Ground-state phase diagram of the lattice gas on the square lattice

The infinite square lattice consists of the integer points (x, y), with metric R² = x² + y². Each site has an occupation n = 0 or 1, and H = Σ V nᵢnⱼ + Σ Y nᵢnⱼnₖnₗ − Σ μ nᵢ, counting each pair once, with couplings labelled by symmetry class. Y acts on every image of the square (0,0), (1,0), (0,1), (1,1) (1 per site).

class | R² | example | pairs per site
1 | 1 | (0,0) to (1,0) | 2

Bound the ground-state energy per site, E₀, for all real V₁, Y and μ.

With spatial averages θ = ⟨n⟩, P = ⟨nᵢnⱼ⟩ and U = ⟨nᵢnⱼnₖnₗ⟩, the energy per site is E = −μθ + 2V₁P₁ + YU. An inequality that holds in every state of a small cluster can be averaged over all the cluster's symmetry images. That makes it a linear constraint on these moments in any configuration, periodic or not. Below, a, b, c, … are the values on a cluster's sites, in order, and brackets give the classes of their pairs.

On the pair a (0,0), b (1,0) [in class 1], L₁ = ⟨(1−a)(1−b)⟩ = 1 − 2θ + P₁ ≥ 0.
On the square a (0,0), b (1,0), c (0,1), d (1,1), add these lines, whose means follow the arrows:
  ab + ac + bd + cd → 4P₁
  −4abcd → −4U
Over 2⁴ states the least sum is 0, so L₂ = P₁ − U ≥ 0.
On the sites of L₂, add:
  2(a + b + c + d) → 8θ
  −3(ab + ac + bd + cd) → −12P₁
  4abcd → 4U
Over 2⁴ states the least sum is 0, so L₃ = 2θ − 3P₁ + U ≥ 0.

These, with the obvious U ≥ 0, enclose a polytope with 4 vertices. As E is linear, its least value at a vertex bounds E₀ from below.

vertex | k with Lₖ = 0 | θ | P₁ | U | E
I | 1, 2, 3 | 1 | 1 | 1 | 2V₁ + Y − μ
II | 2, 3 | 0 | 0 | 0 | 0
III | 1, 2 | 1/2 | 0 | 0 | −μ/2
IV | 1, 3 | 3/4 | 1/2 | 0 | (4V₁ − 3μ)/4

Periodic structures realize these:
I: the full lattice.
II: the empty lattice.
III: particles only where x + y ≡ 0 mod 2 (2-site √2×√2 cell).
IV: vacancies only at (0,0), with periods (2,0), (0,2) (4-site 2×2 cell).

As all 4 are realized, the bound is always exact. A realized vertex is a ground state wherever no adjacent vertex (in brackets) is lower:
I: μ ≥ 2V₁ + Y (II), μ ≥ 4V₁ + 2Y (III), μ ≥ 4V₁ + 4Y (IV).
II: 2V₁ + Y ≥ μ (I), μ ≤ 0 (III), 4V₁ ≥ 3μ (IV).
III: 4V₁ + 2Y ≥ μ (I), μ ≥ 0 (II), 4V₁ ≥ μ (IV).
IV: 4V₁ + 4Y ≥ μ (I), 3μ ≥ 4V₁ (II), μ ≥ 4V₁ (III).

The last table starts from the box in which each moment has its own range, and admits the Lₖ by cluster size. It counts the region's vertices and those that a structure realizes. The searches whose results were kept took under 0.01 s, with candidate clusters and inequalities already listed.

inequalities | vertices | realized | relative volume
none | 8 | 2 | 24.0
up to 2 sites | 8 | 3 | 18.0
up to 4 sites | 4 | 4 | 1.00